Bounds on the charge gap of a C₁₁H₁₁ radical with one pentagon in the Hubbard model

The molecule is C₁₁H₁₁, with the SMILES [CH2]C1=C(C(=C)C=C)C(=C)C=C1. Its 11 carbons, numbered in that order, have one π orbital each, and the 11 bonds are 1–2–3–4–5, 6–7, 8–9, 10–11, 2–11, 3–8, 4–6 and 8–10. The Hamiltonian is H = −t Σ hᵢⱼ + U Σ nᵢ↑nᵢ↓, where hᵢⱼ = Σσ (c†ᵢσ cⱼσ + h.c.) hops along a bond. Here t = 1 and U = 3, so energies are in units of t.

E(N) is the lowest energy of this finite lattice model with N π electrons and any spin. We bound Δ = E(12) + E(10) − 2E(11), the model's ionization energy less its electron affinity.

Bounds are rounded outwards (lower ones down, upper ones up). Differences and percentages come from the printed numbers.

The Hückel levels are −2.3623, −1.6751, −1.2470, −0.8258, −0.5392, 0, 0.4450, 0.6796, 1.5085, 1.8019 and 2.2143, so 11 free electrons leave an open shell, with one in the orbital at 0. Atom by atom, the frontier orbital is (0.50, 0, −0.50, 0, 0.50, 0, 0, 0, 0.50, 0, 0) at 0.

energy | N = 10 | N = 11 | N = 12 | second difference
free electrons | −13.2988 | −13.2988 | −13.2988 | 0.0000
least interaction energy | 0 | 0 | 3 | 3
best determinant found (upper bounds) | −6.995 | −6.062 | −4.222 | 0.907
Lanczos vector (upper bounds) | −8.293 | −7.277 | −5.381 | 0.880

The Lanczos vectors have spins 0, 1/2 and 0. To prove Δ > 0, lower bounds on E(10) and E(12) must add up to more than 2×(−7.277) = −14.554. For each N we minimize ⟨H⟩ over moments for which ⟨A†B⟩ is a positive semidefinite matrix and ⟨A†(Σnᵢ − N)⟩ = 0, averaging over the symmetry (1↔9, 2↔8, 10↔11), and verify the dual solution in interval arithmetic. For N = 11 every multiplet has a member with total Sᶻ = ½, so that is fixed too. Rung 0 draws A and B from 1, cᵢσ, nᵢ, nᵢ↑nᵢ↓, cᵢ↑cᵢ↓ and the spins Sᵢ, and each later rung adds a family, all together with adjoints, spin-rotated images and i ↔ j.

rung | added | most moments | seconds | E(10) ≥ | E(11) ≥ | E(12) ≥ | Δ ≥ | Δ ≤
0 | – | 457 | 0.6 | −13.286 | −13.275 | −10.299 | −9.031 | 12.876
1 | nᵢ↓cᵢ↑ on the 11 atoms | 655 | 0.9 | −9.188 | −8.071 | −6.267 | −0.901 | 2.468
2 | Sᶻᵢcⱼ↑ + S⁻ᵢcⱼ↓ on the 11 bonds | 1359 | 4.6 | −8.699 | −7.613 | −5.783 | 0.072 | 1.552
3 | Sᶻᵢcₖ↑ + S⁻ᵢcₖ↓ on the 15 pairs i, k two bonds apart | 3011 | 28 | −8.546 | −7.456 | −5.629 | 0.379 | 1.238
4 | c†ᵢσ cⱼσ′ and cᵢσ cⱼσ′ on the 11 bonds | 3857 | 46 | −8.539 | −7.453 | −5.624 | 0.391 | 1.232

Rung 2 is the first to prove Δ > 0. By the last, 11 electrons are favoured over both 10 and 12 for every chemical potential between −7.277 + 8.539 = 1.262 and −5.624 + 7.277 = 1.653. The last brackets on the three energies are 0.246, 0.176 and 0.243 wide, which makes that on Δ 0.841 wide, or 96% of the trial states' |Δ|.

Rung 2 gives these bounds when it is told less about the sector.

rung 2 with | E(10) ≥ | E(11) ≥ | E(12) ≥ | Δ ≥ | Δ ≤
no condition on Sᶻ | −8.699 | −7.670 | −5.783 | 0.072 | 1.666
only ⟨Σnᵢ⟩ = N | −8.699 | −7.670 | −5.783 | 0.072 | 1.666

These are some of the last rung's uncertified moments, with the symmetry-averaged trial states' in brackets.

moment | N = 10 | N = 11 | N = 12
⟨n₁⟩ | 0.882 (0.862) | 0.988 (0.984) | 1.084 (1.090)
⟨n₂⟩ | 0.904 (0.910) | 0.999 (0.998) | 1.108 (1.109)
⟨n₃⟩ | 0.845 (0.788) | 1.013 (1.013) | 1.177 (1.237)
⟨n₄⟩ | 0.892 (0.902) | 0.997 (0.999) | 1.085 (1.071)
⟨n₅⟩ | 0.896 (0.878) | 0.999 (1.001) | 1.092 (1.099)
⟨n₆⟩ | 0.963 (0.980) | 0.999 (1.000) | 1.029 (1.015)
⟨n₇⟩ | 0.951 (0.969) | 0.999 (1.000) | 1.038 (1.021)
Σ⟨nᵢ↑nᵢ↓⟩ | 0.989 (1.096) | 1.326 (1.371) | 1.988 (2.082)

For other values of U rung 2 gives:

U | E(10) | E(11) | E(12) | Δ ≥ | trial Δ | Δ ≤
1 | [−11.285, −11.201] | [−10.921, −10.839] | [−10.327, −10.235] | 0.066 | 0.242 | 0.406
2 | [−9.801, −9.554] | [−9.062, −8.844] | [−7.875, −7.622] | 0.012 | 0.512 | 0.948
4 | [−7.871, −7.335] | [−6.486, −6.076] | [−3.953, −3.431] | 0.328 | 1.386 | 2.206
8 | [−6.008, −5.236] | [−3.885, −3.478] | [1.945, 2.684] | 2.893 | 4.404 | 5.218
16 | [−4.677, −3.851] | [−2.053, −1.811] | [11.307, 12.101] | 10.252 | 11.872 | 12.356